Freezing one spin at a time: a lower bound for an acyclic C₁₄H₁₆ dication in the Hubbard model

The neutral parent is C₁₄H₁₆, with the SMILES [CH2]C(=C)C=C(C=C)C(=CC=C)C([CH2])=C. Its 14 carbons, numbered in that order, have one π orbital each, and the 13 bonds are 1–2–3, 4–5–6–7, 8–9–10–11, 12–13, 2–4, 5–8, 8–12 and 12–14. The Hamiltonian is H = −t Σ hᵢⱼ + U Σ nᵢ↑nᵢ↓, where hᵢⱼ = Σσ (c†ᵢσ cⱼσ + h.c.) hops along a bond. Here t = 1 and U = 3, so energies are in units of t.

We bound E₀, the lowest energy of this finite lattice model with 12 π electrons, from below using only 14×14 matrices.

Bounds are rounded outwards (lower ones down, upper ones up), unless marked “about”. Gaps and percentages come from the printed numbers.

The Hückel levels are ±2.2595, ±1.8069, ±1.4142 (twice), ±0.7161, ±0.3420 and 0 (twice), so 12 free electrons close a shell below a gap of 0.3420. Minimizing the one-body part and the interaction separately gives about −15.91. From above, the best determinant found, which breaks spin symmetry with |n↑ − n↓| up to 0.80, gives −8.996 and a matrix-product state of bond dimension 200 gives E₀ ≤ −10.247, a correlation energy of 1.251.

Every multiplet has a state with six electrons of each spin. Write H = H↑ + H↓, where H↑ has the up spins' one-body terms and half of the interaction. The down electrons don't move in H↑ (a Falicov–Kimball model), so its minimum is found by freezing them on six atoms, raising those by 1.5, and filling the lowest six levels. H↓ has the same minimum. There are 3,003 patterns, in 1,629 symmetry classes, and all were bounded in interval arithmetic in 0.2 s. These are the lowest eight and the highest two. A bond is cut if just one of its ends holds a frozen electron.

frozen on | equivalent patterns | bonds cut | moving electrons there | energy ≥
{1, 3, 4, 8, 13, 14} | 1 | 9 | 0.88 | −5.9637
{1, 3, 4, 6, 13, 14} | 1 | 8 | 0.87 | −5.9504
{1, 3, 4, 10, 13, 14} | 1 | 8 | 0.88 | −5.9377
{1, 3, 4, 11, 13, 14} | 1 | 7 | 0.87 | −5.8957
{1, 3, 4, 7, 13, 14} | 1 | 7 | 0.87 | −5.8857
{1, 3, 7, 8, 13, 14} | 1 | 8 | 0.90 | −5.8734
{1, 3, 6, 8, 13, 14} | 1 | 9 | 0.91 | −5.8709
{1, 3, 8, 10, 13, 14} | 1 | 9 | 0.93 | −5.8643
{2, 4, 5, 6, 8, 12} | 1 | 6 | not unique | −4.5593
{2, 5, 8, 9, 10, 12} | 1 | 8 | not unique | −4.5445

With {1, 3, 4, 8, 13, 14} frozen, the filled levels are −1.826, −1.475, −1.126, −1.090, −0.369 and −0.079, and the next is 1.092. Before rounding, the filled levels add up to the table's first energy, so E₀ ≥ 2×(−5.9637) = −11.9274. That closes 70% of the distance from −15.91 to the upper bound and leaves 134% of the correlation energy.

Nothing yet makes the frozen and the moving electrons share one density, as the two spins do at Sᶻ = 0 in any multiplet. Adding Σ wᵢ(nᵢ↑ − nᵢ↓) to H↑ and subtracting it from H↓ leaves H unchanged, and keeps the halves mirror images. A moving electron now pays wᵢ and a frozen one −wᵢ. The table gives mean densities per spin and atom for the pattern above, each rounded on its own, and tuned values of w, with w₁ = 0.

equivalent atoms | frozen | moving | trial state | w
1, 3 | 1 | 0.11 | 0.48 | 0
2 | 0 | 0.70 | 0.47 | 0.21
4 | 1 | 0.18 | 0.42 | 0.08
5 | 0 | 0.70 | 0.41 | 0.17
6 | 0 | 0.48 | 0.47 | 0.18
7 | 0 | 0.64 | 0.45 | 0.09
8 | 1 | 0.24 | 0.45 | 0.17
9 | 0 | 0.72 | 0.42 | 0.13
10 | 0 | 0.49 | 0.46 | 0.18
11 | 0 | 0.68 | 0.45 | 0.06
12 | 0 | 0.71 | 0.40 | 0.21
13, 14 | 1 | 0.12 | 0.33 | 0

lowest patterns now | bonds cut | filled levels' sum ≥ | Σw over the pattern | energy ≥
{6, 8, 9, 11, 13, 14} | 8 | −4.9186 | 0.54 | −5.4586
{1, 2, 5, 9, 12, 13} | 9 | −4.7368 | 0.72 | −5.4568
{1, 2, 6, 9, 12, 13} | 8 | −4.7261 | 0.73 | −5.4561
{2, 8, 9, 11, 13, 14} | 9 | −4.8846 | 0.57 | −5.4546
{1, 3, 6, 8, 10, 11} | 8 | −4.8642 | 0.59 | −5.4542
{6, 8, 10, 11, 13, 14} | 8 | −4.8638 | 0.59 | −5.4538

So E₀ ≥ 2×(−5.4586) = −10.9172, and the gap shrinks by 60%, to 54% of the correlation energy. For other U and electron numbers N the same steps give:

U | N | a lowest pattern at w = 0 | bonds cut | E₀ ≥ | with tuned w | E₀ ≤ (determinant)
−4 | 12 | {2, 5, 7, 9, 11, 12} | 13 | −32.575 | −32.164 | −30.011
0.5 | 12 | {1, 3, 4, 8, 13, 14} | 9 | −14.980 | −14.647 | −14.537
2 | 12 | {1, 3, 4, 8, 13, 14} | 9 | −12.915 | −12.033 | −10.801
4 | 12 | {1, 3, 4, 8, 13, 14} | 9 | −11.142 | −10.102 | −7.629
8 | 12 | {1, 3, 4, 11, 13, 14} | 7 | −9.284 | −8.326 | −5.247
16 | 12 | {1, 3, 7, 11, 13, 14} | 6 | −8.159 | −7.408 | −4.380
3 | 10 | {1, 3, 11, 13, 14} | 5 | −13.011 | −11.594 | −9.890
3 | 14 | {1, 3, 4, 6, 8, 10, 12} | 12 | −9.630 | −9.630 | −7.550